Chiral XY chain in the potential 0.4(1 − cos 2x) + 0.2(1 − cos 3x)

An infinite classical chain has planar spins at angles xᵢ, and H = Σ [W(xᵢ₊₁ − xᵢ) + V(xᵢ)], with W(d) = 1 − cos(d − a) and V(x) = 0.4(1 − cos 2x) + 0.2(1 − cos 3x). Bound the least energy per site, E₀, over all configurations and mean twists, for a = 45°, 70°, 80°, 105°, 145° and 160°.

Bounds are rounded outwards (lower ones down, upper ones up). Gaps come from the printed bounds.

Give the link from x to y the energy W(y − x) + (V(x) + V(y))/2 + u(y) − u(x). For any bounded u the last two terms telescope, so the cheapest link bounds E₀ from below. The symmetry (x, y) → (−y, −x) allows an odd u, so take u = Σ bₘ sin mx, with m = 1 to n. A linear program chooses the bₘ, and interval arithmetic on a refined grid, with a bound on the curvature between its points, proves each minimum. By periodicity only |y − x − a| ≤ π matters.

For a = 45°, the trial state, from a search of periodic ones, has every x = 0°. It gives E₀ ≤ 0.29290, while states with mean steps of 51.4° and 60° lie 66% and 75% higher (such comparisons use unrounded energies, and omit rivals with periods over 7 sites, which can lie closer or slightly lower). With u = 0 a cheapest link runs from about −12° to 12°, and changes sin x by 0.42, which a chain cannot do on average. Percentages are relative to the upper bound.

n | bₘ | lower bound | gap
0 | – | 0.139 | 53%
1 | 0.2 | 0.2129 | 27%
2 | 0.3972, 0.1515 | 0.29287 | 0.010%

For a = 70°, the trial state takes x = 19.6°, 120.3°, 180°, 239.7°, 340.4° and repeats 360° further on, a mean step of 72°. It gives E₀ ≤ 0.48384, while states with mean steps of 60° and 90° lie 2.7% and 7.3% higher. With u = 0 a cheapest link runs from about −20° to 20°, and changes sin x by 0.68.

n | bₘ | lower bound | gap
0 | – | 0.327 | 32%
1 | 0.046 | 0.357 | 26%
2 | 0.076, 0.071 | 0.4553 | 5.9%
3 | 0.140, 0.088, −0.027 | 0.4682 | 3.2%
5 | not listed | 0.48268 | 0.24%
8 | not listed | 0.48372 | 0.025%

For a = 80°, the trial state takes x = 22.4°, 135.2°, 224.8°, 337.6° and repeats 360° further on, a mean step of 90°. It gives E₀ ≤ 0.47691, while states with mean steps of 72° and 102.9° lie 3.2% and 9.7% higher. With u = 0 a cheapest link runs from about −23° to 23°, and changes sin x by 0.78.

n | bₘ | lower bound | gap
0 | – | 0.4213 | 12%
1 | 0.001 | 0.4221 | 11%
2 | 0.0035, 0.0094 | 0.4374 | 8.3%
3 | 0.120, 0.048, −0.058 | 0.47028 | 1.4%
5 | not listed | 0.47681 | 0.021%

For a = 105°, the trial state takes x = 0°, 129.7°, 230.3° and repeats 360° further on, a mean step of 120°. It gives E₀ ≤ 0.39453, while states with mean steps of 102.9° and 90° lie 13% and 23% higher. With u = 0 a cheapest link runs from about 9° to 129°, and changes sin x by 0.62.

n | bₘ | lower bound | gap
0 | – | 0.3072 | 22%
1 | 0.09 | 0.3583 | 9.2%
2 | −0.011, −0.065 | 0.3762 | 4.6%
3 | 0.00694, −0.08608, −0.07458 | 0.39439 | 0.035%

For a = 145°, the trial state takes x = 0°, 180° and repeats 360° further on, a mean step of 180°. It gives E₀ ≤ 0.38085, while states with mean steps of 154.3° and 144° lie 2.2% and 3.8% higher. With u = 0 a cheapest link runs from about 2° to 150°, and changes sin x by 0.47.

n | bₘ | lower bound | gap
0 | – | 0.202 | 47%
1 | 0.2 | 0.252 | 34%
2 | −0.022, −0.215 | 0.3520 | 7.6%
3 | −0.0940, −0.2535, 0.0413 | 0.37893 | 0.50%
5 | not listed | 0.38072 | 0.034%

For a = 160°, the trial state takes x = 0°, 180° and repeats 360° further on, a mean step of 180°. It gives E₀ ≤ 0.26031, while states with mean steps of 154.3° and 144° lie 45% and 65% higher. With u = 0 a cheapest link runs from about −160° to 0°, and changes sin x by 0.34.

n | bₘ | lower bound | gap
0 | – | 0.1967 | 24%
1 | 0.1 | 0.2171 | 17%
2 | 0, −0.17 | 0.26030 | 0.0038%

The lower bounds took 5 s.